Limits on short-range order in an alloy on the hcp lattice

The infinite hcp lattice consists of the integer points (x, y, z) with x − y ≡ 0 mod 3 for even z and x − y ≡ 1 mod 3 for odd z, with metric R² = x² + xy + y² + 2z². A fraction θ of the sites hold solute atoms (n = 1), and the rest host atoms (n = 0). Each symmetry class of pairs has a mean P = ⟨nᵢnⱼ⟩ and a Warren–Cowley parameter α = (P − θ²)/(θ − θ²).

class | R² | example | pairs per site
1 | 3 | (0,0,0) to (1,1,0), Δz = 0 | 3
1′ | 3 | (0,0,0) to (1,0,1), Δz = ±1 | 3
2 | 6 | (0,0,0) to (0,2,1) | 3
4′ | 9 | (0,0,0) to (3,0,0), Δz = 0 | 3

Bound α₄′ from both sides, over all arrangements with (θ, α₁, α₁′, α₂) = (1/4, 0.5, 0.15, 0), (1/3, −0.5, 0, 0), (2/5, 0, 0.1, −0.5), (1/4, 0.1, 0.35, −0.15), (1/4, −0.2, −0.2, 0.35), (2/5, −0.35, 0, −0.1), (1/6, 0.7, 0.05, −0.2), (1/6, 0.7, −0.1, −0.15) or (1/4, 0.7, −0.2, −0.3).

An inequality that holds in every state of a small cluster can be averaged over all the cluster's symmetry images. That makes it a linear constraint on the moments (θ, P₁, P₁′, P₂, P₄′) in any configuration, periodic or not. Below, a, b, c, … are the values on a cluster's sites, in order, and brackets give the classes of their pairs. Coexisting domains of periodic structures attain any weighted mean of their moments.

For (1/4, 0.5, 0.15, 0), P = (1 + 3α)/16.
Trivially P₁ ≥ 0, so α₁ ≥ −1/3. Let I be solute atoms only where y ≡ 0 mod 4 (8-site cell, space group Pmma), with moments (1/4, 0, 1/12, 1/12, 1/12). Pure I attains it.
On the pair a (0,0,0), b (1,1,0) [in class 1], L₁ = ⟨a(1−b)⟩ = θ − P₁ ≥ 0.
P₁ = θ − L₁ ≤ 1/4, so α₁ ≤ 1. Let II be the pure host, with moments (0, 0, 0, 0, 0). Let III be the pure solute, with moments (1, 1, 1, 1, 1). The mixture (3/4) II + (1/4) III attains it.

Now fix α₁ = 0.5, so that P₁ = 5/32.
Trivially P₁′ ≥ 0, so α₁′ ≥ −1/3. Let IV be solute atoms only at (1,−2,0), (2,−1,0), (0,0,0), (3,0,0), (−2,1,0), (4,1,0), (2,2,0), (1,4,0), (0,6,0), (−3,−1,1), (0,2,1), (−2,3,1), (4,3,1), (−1,4,1), (5,4,1), with periods (0,0,2), (8,−1,0), (1,7,0) (38-site cell, space group P-6), with moments (15/38, 4/19, 0, 3/19, 2/19). Let V be solute atoms only where z ≡ 1 mod 2 (2-site cell, space group P-6m2), with moments (1/2, 1/2, 0, 0, 1/2). The mixture (11/28) II + (57/112) IV + (11/112) V attains it.
On the equilateral triangle a (0,0,0), b (1,1,0), c (1,0,1) [ab in class 1; ac, bc in 1′], the integer N = a+b−c has ⟨N⟩ = θ and ⟨N²⟩ = 3θ + 2P₁ − 4P₁′, so N(N−1) ≥ 0 gives L₂ = θ + P₁ − 2P₁′ ≥ 0.
P₁′ = (θ + P₁ − L₂)/2 ≤ 13/64, so α₁′ ≤ 3/4. Let VI be solute atoms only where x + y + z ≡ 0 mod 2 (4-site cell, space group Pmmn), with moments (1/2, 1/6, 1/3, 0, 1/6). The mixture (39/64) II + (9/32) VI + (7/64) III attains it.

Now fix α₁′ = 0.15, so that P₁ = 5/32 and P₁′ = 29/320.
Trivially P₂ ≥ 0, so α₂ ≥ −1/3. Let VII be solute atoms only at (0,0,0), (2,2,0), (1,4,0), (1,0,1), (2,1,1), (0,5,1), with periods (0,0,2), (3,3,0), (−3,6,0) (18-site cell, space group P6₃/mmc), with moments (1/3, 1/9, 1/9, 0, 0). The mixture (157/320) II + (9/320) VII + (21/80) VI + (7/32) V attains it.
On (0,0,0), (1,1,0), (0,2,1) [ab in 1; bc in 1′; ac in 2], (b+c−a)(b+c−a−1) ≥ 0 gives L₃ = θ − P₁ + P₁′ − P₂ ≥ 0.
P₂ = θ − P₁ + P₁′ − L₃ ≤ 59/320, so α₂ ≤ 13/20. Let VIII be solute atoms only where x + y ≡ 0 mod 2 (4-site cell, B19 order), with moments (1/2, 1/6, 1/6, 1/2, 1/6). The mixture (87/160) II + (9/32) VIII + (21/160) V + (7/160) III attains it.

Now fix α₂ = 0, so that P₁ = 5/32, P₁′ = 29/320 and P₂ = 1/16.
On the centred triangle a (0,0,0), b (3,0,0), c (1,1,0), d (0,3,0) [ac, bc, cd in 1; ab, ad, bd in 4′], N = a+b−c+d has ⟨N⟩ = 2θ and ⟨N²⟩ = 4θ − 6P₁ + 6P₄′, so N(N−1) ≥ 0 gives L₄ = θ − 3P₁ + 3P₄′ ≥ 0.
P₄′ = (3P₁ + L₄ − θ)/3 ≥ 7/96, so α₄′ ≥ 1/18. Let IX be solute atoms only where x − y ≡ 0, 1 mod 9 (6-site cell, space group Cmcm), with moments (1/3, 1/9, 2/9, 0, 0). Let X be solute atoms only where x − y ≡ 0, 3, 10, 13 mod 18 (12-site cell, space group Pmmn), with moments (1/3, 2/9, 0, 0, 1/9). Let XI be solute atoms only where 2x − 2y + 5z ≡ 0, 3, 4, 9 mod 10 (10-site cell, space group Cmcm), with moments (2/5, 4/15, 0, 1/15, 2/15). Let XII be solute atoms only where x − y ≡ 0, 1, 3, 4 mod 12 (8-site cell, space group Pmma), with moments (1/2, 1/3, 5/12, 1/4, 1/6). The mixture (633/1600) II + (3/32) IX + (27/800) X + (99/320) XI + (67/400) XII attains it.
On (0,0,0), (3,0,0), (1,0,1) [ac in 1′; bc in 2; ab in 4′], (b+c−a)(b+c−a−1) ≥ 0 gives L₅ = θ − P₁′ + P₂ − P₄′ ≥ 0.
P₄′ = θ − P₁′ + P₂ − L₅ ≤ 71/320, so α₄′ ≤ 17/20. Let XIII be solute atoms only where x ≡ 0 mod 3 (6-site cell, space group Cmcm), with moments (1/3, 0, 1/9, 1/9, 1/3). The mixture (19/40) II + (63/320) XIII + (27/320) VI + (13/64) V + (13/320) III attains it. These bounds on α₄′ span 60% of a lone pair's range, −1/3 to 1. They rule out α₄′ = 0.

For (1/3, −0.5, 0, 0), P = (1 + 2α)/9, so P₁ = 0, P₁′ = 1/9 and P₂ = 1/9.
On the rhombus a (2,−1,0), b (0,0,0), c (3,0,0), d (1,1,0) [ab, ac, ad, bd, cd in 1; bc in 4′], N = a+b+c+d has ⟨N⟩ = 4θ and ⟨N²⟩ = 4θ + 10P₁ + 2P₄′, so (N−1)(N−2) ≥ 0 gives L₆ = 1 − 4θ + 5P₁ + P₄′ ≥ 0.
P₄′ = 4θ + L₆ − 1 − 5P₁ ≥ 1/3, so α₄′ ≥ 1. Pure XIII attains it.
P₄′ = θ − P₁′ + P₂ − L₅ ≤ 1/3, so α₄′ ≤ 1. Pure XIII attains it. That forces α₄′ = 1.

For (2/5, 0, 0.1, −0.5), P = (4 + 6α)/25, so P₁ = 4/25, P₁′ = 23/125 and P₂ = 1/25.
On (0,0,0), (3,0,0), (0,3,0) [all pairs in class 4′], (a+b+c−1)(a+b+c−2) ≥ 0 gives L₇ = 1 − 3θ + 3P₄′ ≥ 0.
P₄′ = (3θ + L₇ − 1)/3 ≥ 1/15, so α₄′ ≥ −7/18. Let XIV be solute atoms only where x − y ≡ 0, 4 mod 9 (6-site cell, space group Cmcm), with moments (1/3, 1/9, 0, 1/9, 0). Let XV be solute atoms only at (2,−1,0), (0,0,0), (4,1,0), (0,−1,1), (1,0,1), (5,1,1), with periods (0,0,2), (3,3,0), (−3,6,0) (18-site cell, space group P6₃/mmc), with moments (1/3, 1/9, 2/9, 1/9, 0). Let XVI be solute atoms only where x − y ≡ 0, 1 mod 4 (8-site cell, space group Pmmn), with moments (1/2, 1/3, 1/6, 1/6, 1/6). The mixture (3/250) XIV + (12/25) VII + (27/250) XV + (6/25) VI + (4/25) XVI attains it.
P₄′ = θ − P₁′ + P₂ − L₅ ≤ 32/125, so α₄′ ≤ 2/5. Let XVII be solute atoms only where 2x + 3z ≡ 1 mod 6 (6-site cell, space group P-62m), with moments (1/6, 0, 0, 0, 1/6). The mixture (63/250) XVII + (81/500) XIII + (54/125) VI + (33/250) V + (11/500) III attains it. These bounds on α₄′ span 47% of a lone pair's range, −2/3 to 1.

For (1/4, 0.1, 0.35, −0.15), P = (1 + 3α)/16, so P₁ = 13/160, P₁′ = 41/320 and P₂ = 11/320.
Trivially P₄′ ≥ 0, so α₄′ ≥ −1/3. Let XVIII be solute atoms only at (0,0,0), (1,3,1), with periods (0,0,2), (2,2,0), (−2,4,0) (8-site cell, space group Cmcm), with moments (1/4, 0, 1/12, 0, 0). The mixture (39/160) II + (1/40) XVIII + (21/64) VII + (3/32) IX + (99/320) XV attains it.
P₄′ = θ − P₁′ + P₂ − L₅ ≤ 5/32, so α₄′ ≤ 1/2. The mixture (15/64) II + (9/20) XVII + (9/32) VI + (11/320) III attains it. These bounds on α₄′ span 63% of a lone pair's range, −1/3 to 1.

For (1/4, −0.2, −0.2, 0.35), P = (1 + 3α)/16, so P₁ = 1/40, P₁′ = 1/40 and P₂ = 41/320.
Trivially P₄′ ≥ 0, so α₄′ ≥ −1/3. Let XIX be solute atoms only where 4x − y ≡ 0, 7 mod 18 (12-site cell, space group P2₁/m), with moments (1/6, 0, 0, 0, 0). Let XX be solute atoms only at (0,0,0), (0,2,1), with periods (0,0,2), (2,2,0), (−2,4,0) (8-site cell, D0₁₉ order), with moments (1/4, 0, 0, 1/4, 0). The mixture (9/40) XIX + (79/160) XX + (9/160) XVIII + (27/640) XIV + (117/640) VII attains it.
On the sites of L₅, (a−b+c)(a−b+c−1) ≥ 0 gives L₈ = θ + P₁′ − P₂ − P₄′ ≥ 0.
P₄′ = θ + P₁′ − P₂ − L₈ ≤ 47/320, so α₄′ ≤ 9/20. The mixture (63/160) XVII + (29/80) XX + (27/160) XIII + (3/80) VIII + (3/80) V attains it. These bounds on α₄′ span 59% of a lone pair's range, −1/3 to 1.

For (2/5, −0.35, 0, −0.1), P = (4 + 6α)/25, so P₁ = 19/250, P₁′ = 4/25 and P₂ = 17/125.
P₄′ = 4θ + L₆ − 1 − 5P₁ ≥ 11/50, so α₄′ ≥ 1/4. Let XXI be solute atoms only at (0,0,0), (1,0,1), (1,3,1), with periods (0,0,2), (2,2,0), (−2,4,0) (8-site cell, space group Amm2), with moments (3/8, 1/12, 1/6, 0, 1/12). Let XXII be solute atoms only where 2x + 2y + 5z ≡ 0, 3, 4, 9 mod 10 (10-site cell, space group P2₁/m), with moments (2/5, 1/15, 2/15, 1/5, 4/15). The mixture (6/125) XVIII + (9/250) XIII + (16/125) XXI + (33/50) XXII + (16/125) VI attains it.
P₄′ = θ − P₁′ + P₂ − L₅ ≤ 47/125, so α₄′ ≤ 9/10. Let XXIII be solute atoms only where 2x + 3z ≡ 0, 1, 4 mod 6 (6-site cell, space group Amm2), with moments (1/2, 1/6, 2/9, 2/9, 1/2). Let XXIV be host atoms only where x + y ≡ 0 mod 3 (6-site cell, space group Cmcm), with moments (2/3, 1/3, 4/9, 4/9, 2/3). The mixture (78/125) XIII + (63/250) XXIII + (9/125) VI + (7/250) V + (3/125) XXIV attains it. These bounds on α₄′ span 39% of a lone pair's range, −2/3 to 1. They rule out α₄′ = 0.

For (1/6, 0.7, 0.05, −0.2), P = (1 + 5α)/36, so P₁ = 1/8, P₁′ = 5/144 and P₂ = 0.
On a (0,0,0), b (−1,2,0), c (0,3,0), d (1,0,1), e (−1,1,1), f (2,1,1) [ab, bc, de, df in 1; ad, ae, be in 1′; bd, cf in 2; af, bf, cd, ce in a further class 4, with R² = 9; ac, ef in 4′], N = a−b+c−d+e+f has ⟨N⟩ = 2θ and ⟨N²⟩ = 6θ − 8P₁ − 2P₁′ + 4P₂ + 4P₄′, so N(N−1) ≥ 0 gives L₉ = 2θ − 4P₁ − P₁′ + 2P₂ + 2P₄′ ≥ 0.
P₄′ = (4P₁ + P₁′ + L₉ − 2θ − 2P₂)/2 ≥ 29/288, so α₄′ ≥ 21/40. The mixture (19/32) II + (5/32) IX + (1/16) X + (3/16) V attains it.
P₄′ = θ − P₁′ + P₂ − L₅ ≤ 19/144, so α₄′ ≤ 3/4. The mixture (23/36) II + (1/24) XVII + (5/48) VI + (31/144) V attains it. These bounds on α₄′ span 19% of a lone pair's range, −1/5 to 1. They rule out α₄′ = 0.

For (1/6, 0.7, −0.1, −0.15), P = (1 + 5α)/36, so P₁ = 1/8, P₁′ = 1/72 and P₂ = 1/144.
On a cluster of 18 sites, optimized weights (not listed), checked on all 2¹⁸ states, give L₁₀ = 13θ − 26P₁ − 6P₁′ + 10P₂ + 13P₄′ ≥ 0.
P₄′ = (26P₁ + 6P₁′ + L₁₀ − 13θ − 10P₂)/13 ≥ 79/936, so α₄′ ≥ 53/130. The mixture (161/288) II + (1/96) IX + (5/16) X + (1/36) XII + (13/144) V only reaches 49/120.
P₄′ = θ − P₁′ + P₂ − L₅ ≤ 23/144, so α₄′ ≤ 19/20. The mixture (77/144) II + (5/24) XVII + (1/48) VI + (11/48) V + (1/144) III attains it. These bounds on α₄′ span 45% of a lone pair's range, −1/5 to 1. They rule out α₄′ = 0.

For (1/4, 0.7, −0.2, −0.3), P = (1 + 3α)/16, so P₁ = 31/160, P₁′ = 1/40 and P₂ = 1/160.
On a cluster of 18 sites, optimized weights (not listed), checked on all 2¹⁸ states, give L₁₁ = 8θ − 16P₁ − 4P₁′ + 7P₂ + 8P₄′ ≥ 0.
P₄′ = (16P₁ + 4P₁′ + L₁₁ − 8θ − 7P₂)/8 ≥ 37/256, so α₄′ ≥ 7/16. The mixture (117/320) II + (21/320) IX + (27/80) X + (1/40) XII + (33/160) V only reaches 79/180.
P₄′ = θ − P₁′ + P₂ − L₅ ≤ 37/160, so α₄′ ≤ 9/10. The mixture (57/160) II + (9/40) XVII + (9/160) VI + (57/160) V + (1/160) III attains it. These bounds on α₄′ span 35% of a lone pair's range, −1/3 to 1. They rule out α₄′ = 0.

The searches whose results were kept took 3 s.